Glauber dynamics of the Blume–Capel model on the sawtooth chain

Every site of the sawtooth chain (each base site has 2 base bonds and 2 slanted bonds; each tip site has 2 slanted bonds) has a spin +, 0 or −. A configuration's weight has a factor 3/5 per base bond that is ++ or −− (its inverse if +−) and 2/3 per slanted bond that is ++ or −− (its inverse if +−). At rate 1 each site is redrawn given the rest. Bound the generator's least nonzero decay rate Δ, for all large periodic systems whose length is a multiple of 6 cells.

All bounds and ranges are rounded outwards (lower limits down, upper ones up). The percentage width comes from the printed bounds.

Dobrushin's bound. A one-site difference between two coupled copies heals at rate 1. It spreads to a neighbour no faster than its influence, the total variation by which it changes that neighbour's law. So Δ ≥ 1 − Σ influence. Throughout, outside neighbours are treated as independent, even if shared or adjacent, which only adds cases. A site's law, as one neighbour (the partner) changes, with one row for each value of its odds, up to symmetry:
other neighbours | odds +:0:− without the partner | odds if the partner is +, 0, − | influence (decimals rounded up)
base site, base bond (largest only):
base 0, slanted +− | 1:1:1 | 9:15:25, 1:1:1, 25:15:9 | 16/49
base 0, slanted +0 | 4:6:9 | 4:10:25, 4:6:9, 100:90:81 | 0.3422
base +, slanted −− | 729:540:400 | 6561:8100:10000, 729:540:400, 81:36:16 | 0.3430
base +, slanted 0− | 81:90:100 | 729:1350:2500, 81:90:100, 9:6:4 | 1536/4579
base +, slanted +− | 9:15:25 | 81:225:625, 9:15:25, 1:1:1 | 944/2793
base site, slanted bond (largest only):
base +−, slanted 0 | 1:1:1 | 4:6:9, 1:1:1, 9:6:4 | 5/19
base +−, slanted + | 4:6:9 | 16:36:81, 4:6:9, 1:1:1 | 110/399
base +0, slanted − | 81:90:100 | 9:15:25, 81:90:100, 729:540:400 | 0.2706
base +0, slanted 0 | 9:15:25 | 4:10:25, 9:15:25, 81:90:100 | 0.2721
base ++, slanted − | 729:1350:2500 | 81:225:625, 729:1350:2500, 6561:8100:10000 | 0.2659
tip site, slanted bond:
slanted 0 | 1:1:1 | 4:6:9, 1:1:1, 9:6:4 | 5/19
slanted + | 4:6:9 | 16:36:81, 4:6:9, 1:1:1 | 110/399
With the largest influences rounded up, weighting base and tip sites 9:5 multiplies each term by the neighbour's weight over the site's, and 1 − max(2·0.343 + (10/9)·110/399, (18/5)·110/399) gives Δ ≥ 1/133.

Pairs. Minus the generator is a sum H of projectors hₓ = 1 − (conditional average over site x), which commute unless adjacent, so H² ≥ H + Σ{h,h′} over bonds. Also {h,h′} ≥ −c(th + h′/t) for any t > 0, with c the two sites' maximal correlation given the rest. The largest distinct values:
bond | their odds without each other | joint weights | c²
base | 81:90:100, 81:90:100 | [[6561,12150,22500], [12150,13500,15000], [22500,15000,10000]] | 0.106
base | 81:90:100, 1:1:1 | [[729,1215,2025], [1350,1350,1350], [2500,1500,900]] | 0.106
base | 81:90:100, 100:90:81 | [[2916,4374,6561], [5400,4860,4374], [10000,5400,2916]] | 0.105
base | 1:1:1, 1:1:1 | [[9,15,25], [15,15,15], [25,15,9]] | 256/2401
slanted | 81:90:100, 4:6:9 | [[144,324,729], [240,360,540], [400,400,400]] | 0.0643
slanted | 81:90:100, 1:1:1 | [[324,486,729], [540,540,540], [900,600,400]] | 0.0689
slanted | 4:6:9, 1:1:1 | [[16,24,36], [36,36,36], [81,54,36]] | 0.0643
slanted | 1:1:1, 1:1:1 | [[4,6,9], [6,6,6], [9,6,4]] | 25/361
So c ≤ 16/49 on base bonds and 5/19 on slanted bonds. Then weighting base and tip sites 9:5 multiplies each term by the neighbour's weight over the site's, and 1 − max(2·16/49 + (10/9)·5/19, (18/5)·5/19) gives Δ ≥ 1/19.

Clusters. A semidefinite program shares the products in H² among the bonds and the connected sets of k sites, so that each set's Σb{h,h′} + Σah is ≥ 0 for every boundary. Then Δ ≥ 1 − Σa, summed over the sets that contain a site.
k | shapes | boundary cases | Δ ≥ (each a constant) | Δ ≥ (each a depends on the neighbours) | unknowns in the latter | seconds
2 | 2 | 165 | 0.0540 | 0.133 | 99 | 0.5
3 | 4 | 1245 | 0.372 | 0.419 | 444 | 74
Without the positive products of non-neighbours, k = 3 gives 0.418.

Upper bound. Δ ≤ ⟨H²⟩/⟨H⟩ for any test function. Take Σεₓuₓ, with u = 1, 0, −1 on +, 0, − and ε having phases in multiples of π/3 whose differences have mean cosine −1 on base bonds and 0 on slanted bonds (averaging over the pattern's symmetric images gives every such bond that mean), of size 4:1 on base and tip sites. With dₓ = hₓuₓ, the ratio is 1 + 2Σ_bonds Re(ε*ε′)⟨dd′⟩/Σ_sites |ε|²⟨d²⟩. Each average lies between its extremes over all boundary conditions of a surrounding patch:
patch | ⟨d²⟩ base | ⟨d²⟩ tip | ⟨dd′⟩ base | ⟨dd′⟩ slanted | Δ ≤
7 sites (0.06 s) | 0.532 to 0.547 | 0.616 to 0.62 | 0.149 to 0.155 | 0.134 to 0.138 | 0.492
10 sites (0.1 s) | 0.539 to 0.543 | 0.6177 to 0.6186 | 0.152 to 0.154 | 0.1358 to 0.1366 | 0.478
12 sites (0.8 s) | 0.5409 to 0.5419 | 0.618 to 0.6183 | 0.1531 to 0.1535 | 0.1361 to 0.1364 | 0.473
Per cell, the last is 1 + (−32·0.1531)/(16·0.5419 + 0.6183). So 0.419 ≤ Δ ≤ 0.473, a width of 11% of the upper bound.